Freezing one spin at a time: a lower bound for a 12-site piece of the triangular lattice in the Hubbard model

The sites, with one orbital each, lie on a triangular grid:

           1
 2   3   4   5   6
   7       8       9
            10  11  12

The 16 nearest-neighbour bonds are 2–3–4–5–6, 10–11–12, 1–4, 1–5, 2–7, 3–7, 4–8, 5–8, 6–9, 8–10, 9–11 and 9–12. The Hamiltonian is H = −t Σ hᵢⱼ + U Σ nᵢ↑nᵢ↓, where hᵢⱼ = Σσ (c†ᵢσ cⱼσ + h.c.) hops along a bond. Here t = −1 and U = 2, so energies are in units of |t|.

We bound E₀, the lowest energy of this finite lattice model with 12 electrons, from below using only 12×12 matrices.

Bounds are rounded outwards (lower ones down, upper ones up), unless marked “about”. Gaps and percentages come from the printed numbers.

The one-electron levels are −2.143, −1.882, −1.415, −1.184, −1, −0.636, −0.329, 0.361, 1.051, 1.932, 2.284 and 2.961, so 12 free electrons close a shell below a gap of 0.307. Minimizing the one-body part and the interaction separately gives about −16.52. From above, the best determinant found, with Sᶻ = 1, gives −10.377 and a Lanczos vector of spin 0 over 853,776 determinants gives E₀ ≤ −11.099, a correlation energy of 0.722.

Every multiplet has a state with six electrons of each spin. Write H = H↑ + H↓, where H↑ has the up spins' one-body terms and half of the interaction. The down electrons don't move in H↑ (a Falicov–Kimball model), so its minimum is found by freezing them on six sites, raising those by 1, and filling the lowest six levels. H↓ has the same minimum. There are 924 patterns, in 672 symmetry classes, and all were bounded in interval arithmetic in 0.02 s. These are the lowest eight and the highest two. A bond is cut if just one of its ends holds a frozen electron.

frozen on | equivalent patterns | bonds cut | moving electrons there | energy ≥
{1, 3, 6, 8, 10, 12} | 1 | 12 | 1.76 | −6.1261
{1, 6, 8, 10, 11, 12} | 1 | 8 | 1.89 | −6.1156
{1, 2, 6, 8, 10, 12} | 2 | 11 | 1.80 | −6.0957
{1, 4, 6, 8, 10, 12} | 1 | 9 | 1.93 | −6.0907
{1, 6, 8, 9, 10, 12} | 1 | 8 | 1.95 | −6.0571
{1, 5, 6, 8, 10, 12} | 1 | 7 | 1.92 | −6.0508
{1, 4, 6, 8, 10, 11} | 1 | 8 | 2.00 | −6.0363
{1, 3, 6, 8, 10, 11} | 1 | 11 | 1.89 | −6.0349
{2, 4, 7, 9, 11, 12} | 1 | 8 | not unique | −5.1536
{2, 5, 7, 9, 11, 12} | 1 | 8 | not unique | −5.1039

With {1, 3, 6, 8, 10, 12} frozen, the filled levels are −1.688, −1.525, −1.047, −1, −0.745 and −0.121, and the next is 0.483. Before rounding, the filled levels add up to the table's first energy, so E₀ ≥ 2×(−6.1261) = −12.2522. That closes 79% of the distance from −16.52 to the upper bound and leaves 160% of the correlation energy.

Nothing yet makes the frozen and the moving electrons share one density, as the two spins do at Sᶻ = 0 in any multiplet. Adding Σ wᵢ(nᵢ↑ − nᵢ↓) to H↑ and subtracting it from H↓ leaves H unchanged, and keeps the halves mirror images. A moving electron now pays wᵢ and a frozen one −wᵢ. The table gives mean densities per spin and site for the pattern above, each rounded on its own, and tuned values of w, with w₁ = 0.

equivalent sites | frozen | moving | trial state | w
1 | 1 | 0.20 | 0.41 | 0
2, 7 | 0 | 0.75 | 0.56 | 0.21
3 | 1 | 0.48 | 0.48 | 0.1
4 | 0 | 0.68 | 0.47 | 0.09
5 | 0 | 0.70 | 0.52 | 0.12
6 | 1 | 0.22 | 0.42 | −0.06
8 | 1 | 0.31 | 0.50 | 0.03
9 | 0 | 0.70 | 0.52 | 0.08
10 | 1 | 0.22 | 0.46 | −0.04
11 | 0 | 0.66 | 0.53 | 0.09
12 | 1 | 0.33 | 0.56 | 0.11

lowest patterns now | bonds cut | filled levels' sum ≥ | Σw over the pattern | energy ≥
{2, 4, 5, 8, 9, 11} | 11 | −5.1530 | 0.62 | −5.7730
{2, 3, 4, 5, 9, 12} | 10 | −5.0623 | 0.71 | −5.7723
{2, 3, 5, 6, 10, 12} | 11 | −5.3322 | 0.44 | −5.7722
{2, 4, 5, 9, 10, 12} | 13 | −5.2000 | 0.57 | −5.7700
{1, 2, 6, 8, 11, 12} | 12 | −5.3891 | 0.38 | −5.7691
{2, 4, 5, 7, 10, 12} | 12 | −5.0681 | 0.7 | −5.7681

So E₀ ≥ 2×(−5.7730) = −11.5460, and the gap shrinks by 61%, to 62% of the correlation energy. For other U and electron numbers N the same steps give:

U | N | a lowest pattern at w = 0 | bonds cut | E₀ ≥ | with tuned w | E₀ ≤ (determinant)
−4 | 12 | {2, 4, 5, 7, 9, 11} | 12 | −33.290 | −32.738 | −30.616
0.5 | 12 | {1, 4, 6, 8, 10, 12} | 9 | −15.321 | −15.047 | −14.956
4 | 12 | {1, 3, 6, 8, 10, 12} | 12 | −9.290 | −8.680 | −6.128
8 | 12 | {1, 3, 6, 8, 10, 12} | 12 | −5.819 | −5.574 | −3.206
16 | 12 | {1, 2, 3, 6, 8, 11} | 13 | −3.200 | −3.122 | −1.618
2 | 6 | {2, 7, 9} | 5 | −10.560 | −9.849 | −9.275
2 | 8 | {1, 2, 7, 12} | 6 | −12.345 | −11.643 | −10.741
2 | 10 | {1, 3, 6, 8, 10} | 10 | −12.822 | −12.243 | −11.045
2 | 14 | {1, 3, 6, 8, 9, 10, 11} | 10 | −10.132 | −9.787 | −8.900
2 | 16 | {2, 3, 5, 6, 8, 9, 10, 11} | 8 | −6.758 | −6.353 | −5.712
2 | 18 | {2, 3, 4, 5, 7, 8, 9, 11, 12} | 6 | −1.839 | −1.026 | −0.676